The equation of state of the attractive Hubbard model on a chain with hexagons and five sites per cell

Spin-½ electrons move on an infinite one-dimensional lattice with sites A, B, C, D and E in each cell. Each cell's bonds, with the far end's cell offset in brackets, are of four types:
  α: A–B
  β: A–D, C–A(1)
  γ: A–E
  δ: B–C, D–B(1)
Coordination numbers are 4 for A, 3 for B, 2 for C and D, and 1 for E.

  H = −Σ_bonds t T_ij + Σ_sites U d_i,

with T_ij = Σ_σ (c†_iσ c_jσ + h.c.), n_i = n_i↑ + n_i↓ and d_i = n_i↑ n_i↓. Here t = 1 and U = −1. Let e(n) be the ground-state energy per site at n electrons per site. What do bounds on it prove about the chemical potential, the charge gap at n = 2/5 and phase separation?

Bounds are rounded outwards (lower ones down, upper ones up), and the lines' intercepts down; a tiny safety margin can shift even round values. Percentages come from the printed numbers.

Lower bounds come from Anderson's argument. In a symmetry-averaged state equivalent terms have equal means, so one cell of H − μ Σ n_i has the same mean as any cluster operator h with the same total coefficient for each type of term. That mean is at least the lowest level of h over all particle numbers, or the sum of these if several clusters share h. The equivalent sites are C ~ D. The coefficients are optimized on the sites A0 D0 E0 B1 (I) and D0 A1 B1 C1 (II), and then on A0 B0 C0 D0 E0 A1 B1 E1, in 5 s a point. Sites are named by position, so B1 is site B of cell 1. Upper bounds are from matrix-product states of bond dimension up to 56. The gap between the two is given relative to the energy that the upper bound gains over uncorrelated sites, filled at random so as to minimize just the on-site terms.

At n = 2/5, with sites numbered from 1 as listed, the coefficients on four sites, at μ = −2.84, round to
  h on I = −2 T_12 − T_13 − 0.34 T_24 − 0.55 d_1 + 0.25 d_4 − 1.31 d_2 − d_3 + 1.88 n_1 + 0.12 n_4 + 3.59 n_2 + 2.84 n_3.
  h on II = −T_23 − 1.66(T_13 + T_34)/2 − 0.45 d_2 − 1.25 d_3 − 0.69(d_1 + d_4)/2 + 0.96 n_2 + 2.72 n_3 + 2.09(n_1 + n_4)/2.
With 0, 1, 2, … electrons the lowest levels are about 0.000, 0.001, −0.003, 0.26, 0.66, 3.49, 5.60, 10.19, 14.25 on I; 0.000, 0.10, 0.004, 0.88, 1.57, 2.51, 3.24, 6.50, 9.15 on II. The proved minima give e ≥ [−0.0034 − 0.0001 − 2.84 × 2]/5 ≥ −1.137. A separate certificate, not shown, has less rounded coefficients, and its own minima over all particle numbers give −1.136.

The table's other lower bounds, including all those on 8 sites, come from separate certificates that are not shown. Unless stated otherwise, what follows uses the better lower bound in each row. Each certificate holds at every density, as a line of slope μ below e(n).
n | lower bound, 4 sites | lower bound, 8 sites | upper bound | uncorrelated sites | gap | the better bound's line
1/5 | −0.568 | −0.556 | −0.517 | −0.100 | 9.4% | −0.001 − 2.778n
2/5 | −1.136 | −0.992 | −0.930 | −0.200 | 8.5% | −0.19 − 2.006n
3/5 | −1.510 | −1.360 | −1.245 | −0.300 | 12% | −0.39 − 1.618n
4/5 | −1.718 | −1.650 | −1.445 | −0.400 | 20% | −1.071 − 0.724n
1 | −1.850 | −1.794 | −1.548 | −0.500 | 23% | −1.294 − 0.5n
6/5 | −1.918 | −1.850 | −1.645 | −0.600 | 20% | −1.519 − 0.276n
Exactly, e(0) = 0 and e(2) = −1.

Since e is convex, its slopes on either side of n lie between those of any chords to a lower and a higher density. The best chords give:
  n = 1/5: μ ≥ (−0.556 − 0)/0.2 ≥ −2.78 and μ ≤ (−0.930 + 0.556)/0.2 ≤ −1.87
  n = 2/5: μ ≥ (−0.992 + 0.517)/0.2 ≥ −2.38 and μ ≤ (−1.245 + 0.992)/0.2 ≤ −1.26
  n = 3/5: μ ≥ (−1.360 + 0.517)/0.4 ≥ −2.11 and μ ≤ (−1.645 + 1.360)/0.6 ≤ −0.47
  n = 4/5: μ ≥ (−1.650 + 0.930)/0.4 ≥ −1.80 and μ ≤ (−1.645 + 1.650)/0.4 ≤ 0.02
  n = 1: μ ≥ (−1.794 + 1.245)/0.4 ≥ −1.38 and μ ≤ (−1.645 + 1.794)/0.2 ≤ 0.75
  n = 6/5: μ ≥ (−1.850 + 1.245)/0.6 ≥ −1.01 and μ ≤ (−1 + 1.850)/0.8 ≤ 1.07
The charge gap at n = 2/5, the jump of the slope, is at most −1.26 + 2.38 = 1.12. Chords cannot show that it is positive.

If two densities coexist, e is linear between them. That rules out these pairs, and any that enclose them:
  0 and 2/5: mixed with weights 1/2 and 1/2, they have energy at least −0.496, but e(1/5) ≤ −0.517;
  1/5 and 4/5: mixed with weights 2/3 and 1/3, they have energy at least −0.921, but e(2/5) ≤ −0.930;
  2/5 and 6/5: mixed with weights 3/4 and 1/4, they have energy at least −1.207, but e(3/5) ≤ −1.245;
  1 and 2: mixed with weights 4/5 and 1/5, they have energy at least −1.636, but e(6/5) ≤ −1.645.

At a given μ the density minimizes e − μn. A line a + sn and a trial value Φ of e − μn then require a + (s − μ)n ≤ Φ.
  At μ = −2.3 the state with n = 1/5 reaches −0.057, so n ≥ (−0.057 + 0.001)/(−2.778 + 2.3) ≥ 0.11 and n ≤ (−0.057 + 0.190)/(−2.006 + 2.3) ≤ 0.46.
  At μ = −1.8 the state with n = 2/5 reaches −0.210, so n ≥ (−0.210 + 0.001)/(−2.778 + 1.8) ≥ 0.21 and n ≤ (−0.210 + 1.071)/(−0.724 + 1.8) ≤ 0.81.
  At μ = −1.3 the state with n = 3/5 reaches −0.465, so n ≥ (−0.465 + 0.190)/(−2.006 + 1.3) ≥ 0.38 and n ≤ (−0.465 + 1.519)/(−0.276 + 1.3) ≤ 1.03.
  At μ = −0.8 the state with n = 4/5 reaches −0.805, so n ≥ (−0.805 + 0.190)/(−2.006 + 0.8) ≥ 0.50 and n ≤ (−0.805 + 1.519)/(−0.276 + 0.8) ≤ 1.37.